Onsager's bound for 108 ions in a round harmonic trap

108 classical point ions move in three dimensions: 40 of kind A (charge q = 3, stiffness s = 1), 50 of kind B (charge q = 1, stiffness s = 2), 10 of kind C (charge q = 3, stiffness s = 3) and 8 of kind D (charge q = 3, stiffness s = 6). A pair at distance r has the energy qq′/r, and the trap gives each particle qsρ²/2, where ρ is its distance from the centre. Enclose the lowest energy E₀.

Bounds are rounded outwards (lower ones down, upper ones up). Percentage gaps come from the printed bounds, and shares of the gap are rounded so that they add up.

Onsager's idea is to smear each charge over a ball of radius a. By Newton's theorem that can only lower the repulsions, and it adds the self-energy 3q²/(5a). The result is a charged fluid, whose energy is convex in its density, so it can't lie below the fluid's equilibrium.

The fluid. A layer that encloses the charge y balances at ρ³ = y/s, and adds (3/2)(sy²)^(1/3) per unit charge, whose integral is 0.9(sy⁵)^(1/3). Stiffer kinds lie inside, with empty gaps between them.
kind | y | ρ | energy
D | 0 to 24 | 0 to 1.587 | 326.57
C | 24 to 54 | 2 to 2.621 | 742.20
B | 54 to 104 | 3 to 3.733 | 1733.20
A | 104 to 224 | 4.703 to 6.073 | 5365.74
The total is 8167.71.

Smearing also raises a particle's trap energy by (3/10)qsa². The two costs are least at a³ = q/s, when the ball has the fluid's density, and then total 0.9q²/a. The table uses the unrounded a.
kind | a | cost each | cost in all
A | 1.4422 | 5.61623 | 224.65
B | 0.7937 | 1.13393 | 56.70
C | 1 | 8.1 | 81.00
D | 0.7937 | 10.20536 | 81.64
Subtracting 443.99 gives E₀ ≥ 7723.7.

The best of 123 numerical descents gives 7723.7 ≤ E₀ ≤ 7763.4. Its particles lie at these ρ:
kind | fluid | crystal | 2a | median distance to the nearest particle of any kind
A | 4.70–6.07 | 40 at 5.33–5.37 | 2.88 | 2.31
B | 3.00–3.73 | 50 at 3.21–3.39 | 1.59 | 1.46
C | 2.00–2.62 | 10 at 2.21–2.30 | 2.00 | 1.61
D | 0.00–1.59 | 8 at 1.08–1.12 | 1.59 | 1.26

Overlapping balls account for 0.7% of the gap (uncertified, from unrounded values): 1 AA pair within 2.88, the closest at 2.85 (under 0.1%); 6 AB pairs within 2.24, the closest at 2.18 (under 0.1%); 73 BB pairs within 1.59, the closest at 1.38 (under 0.1%); 35 BC pairs within 1.79, the closest at 1.57 (under 0.1%); 18 CD pairs within 1.79, the closest at 1.62 (under 0.1%) and 16 DD pairs within 1.59, the closest at 1.24 (0.7%). The rest is the smeared crystal's energy above the fluid's. Relative to the correlation energy, 404.3, by which the crystal undercuts the 8167.71 of the fluid, the gap is 9.8%. Other shapes, each at its best size, do no better:
smearing | lower bound | gap
hollow spheres | 7701.5 | 15%
Gaussian clouds | 7708.6 | 14%
balls of one radius, 1.08 | 7691.0 | 18%

By the virial theorem the trap holds a third of E₀, so in any ground state its energy is between 2574.5 and 2587.8.